Quantum Max Cut on a triangle-free graph with 11 vertices and 14 edges

On 11 qubits, hᵢⱼ = (1 − SWAPᵢⱼ)/2 projects on a singlet. Bound the top eigenvalue λ of Σ hᵢⱼ over the 14 edges 1–2, 2–3, 2–8, 3–4, 3–7, 4–5, 4–10, 5–6, 5–9, 6–7, 7–8, 8–9, 9–10, 10–11.

Bounds are rounded outwards (lower ones down, upper ones up). Percentages come from the printed bounds, and the share of λ that the matching achieves is rounded down.

Any state's score bounds λ from below. A maximum cut, {1,3,5,6,8,10} | {2,4,7,9,11}, misses 5–6, and scores 13/2 as a product state. Singlets on the matching 2–8, 3–4, 5–9, 6–7, 10–11 leave 1/4 on the other edges, and score 5 + 9/4 = 7.25.

From above, a star of d edges has Σh ≤ (d+1)/2, so the positive parts of 2⟨h⟩ − 1 form a fractional matching. Its dual, yᵢ + yⱼ ≥ 1 with y = 1 on {2,10} and 1/2 on {3…9} (0 elsewhere), gives λ ≤ (14 + 5.5)/2 = 9.75.

Squares of Hermitian operators are nonnegative, and expand by h² = h and {hᵢⱼ, hᵢₖ} = (hᵢⱼ + hᵢₖ − hⱼₖ)/2. Images are under the 4 symmetries generated by (1 11)(2 10)(3 4)(5 7)(8 9) and (3 8)(4 9).
  (10 − 7h₁,₂ − 4(h₂,₃ + h₂,₈))² = 100 − 63h₁,₂ − 42(h₂,₃ + h₂,₈) − 14(h₁,₃ + h₁,₈) − 8h₃,₈, weight 5, 2 images
  (8 − 3h₂,₃ − 5h₃,₄ − 4h₃,₇)² = 64 − 25.5h₂,₃ − 37.5h₃,₄ − 32h₃,₇ − 7.5h₂,₄ − 6h₂,₇ − 10h₄,₇, weight 4, 4 images
  (3 − 2(h₅,₆ + h₆,₇))² = 9 − 6(h₅,₆ + h₆,₇) − 2h₅,₇, weight 21
  (2 − (h₃,₇ + h₆,₇ + h₇,₈))² = 4 − 2(h₃,₇ + h₆,₇ + h₇,₈) − 0.5(h₃,₆ + h₃,₈ + h₆,₈), weight 92, 2 images
The weighted sum is ≥ 0, with constant 2×5×100 + 4×4×64 + 21×9 + 2×92×4 = 2949. Dropping non-edges, each coefficient of −h should reach 312:
  1–2, 10–11: 5×63 = 315
  2–3, 2–8, 4–10, 9–10: 5×42 + 4×25.5 = 312
  3–4, 8–9: 2×4×37.5 = 300, short by 12 each
  3–7, 4–5, 5–9, 7–8: 4×32 + 92×2 = 312
  5–6, 6–7: 21×6 + 92×2 = 310, short by 2 each
Since h ≤ 1, λ ≤ (2949 + 28)/312 < 9.5417.

Diagonalization certifies 8.6414 ≤ λ ≤ 8.6415. Measured from the lower end, the stars are 13% off and these squares 10%. At level k of a hierarchy, a semidefinite program finds the best sum of squares of degree-k polynomials in Paulis or swaps:
  Pauli level 1 (22 moments): λ ≤ 12.9927, 50% off
  swap level 1 (322 moments): λ ≤ 8.9046, 3.0% off
  Pauli level 2 (322 moments, 0.1 s): λ ≤ 8.7436, 1.2% off
  swap level 1 plus products of two edges (863 moments, 0.6 s): λ ≤ 8.6483, 0.080% off

Uncertified ⟨h⟩ at swap level 1 (in brackets, the top eigenstate), for one edge of each symmetry class: 0.78 (0.80) on 1–2, 0.58 (0.57) on 2–3, 0.65 (0.58) on 3–4, 0.64 (0.65) on 3–7, 0.59 (0.50) on 5–6. The relaxation puts 17.660 on the 55 pairs within {1…11}, where a total spin ≥ 1/2 allows (11 − 1)(11 + 3)/8 = 17.5. That constraint alone gives 8.9007, closing 1% of the gap.

Total spin 11/2 scores 0. For each lower total spin S, the top eigenvalue, and its bound from swap level 1 with ⟨hS²⟩ = S(S+1)⟨h⟩ imposed:
  S = 9/2, irrep [10,1], dimension 11 − 1 = 10: x/2 ≈ 2.803, where x⁴ − 11x³ + 38x² − 46x + 14 = 0; bound 2.828
  S = 7/2, irrep [9,2], dimension 55 − 11 = 44: 5.223; bound 5.418
  S = 5/2, irrep [8,3], dimension 165 − 55 = 110: 6.888; bound 7.282
  S = 3/2, irrep [7,4], dimension 330 − 165 = 165: 8.288; bound 8.518
  S = 1/2, irrep [6,5], dimension 462 − 330 = 132: 8.641; bound 8.898
Only S = 1/2 has a bound reaching λ.

By the printed squares alone, the matching achieves 7.25/9.5417 ≥ 75.9% of λ. With an integral matching the star formula would read (14 + 5)/2 = 9.5, which the squares miss but diagonalization confirms.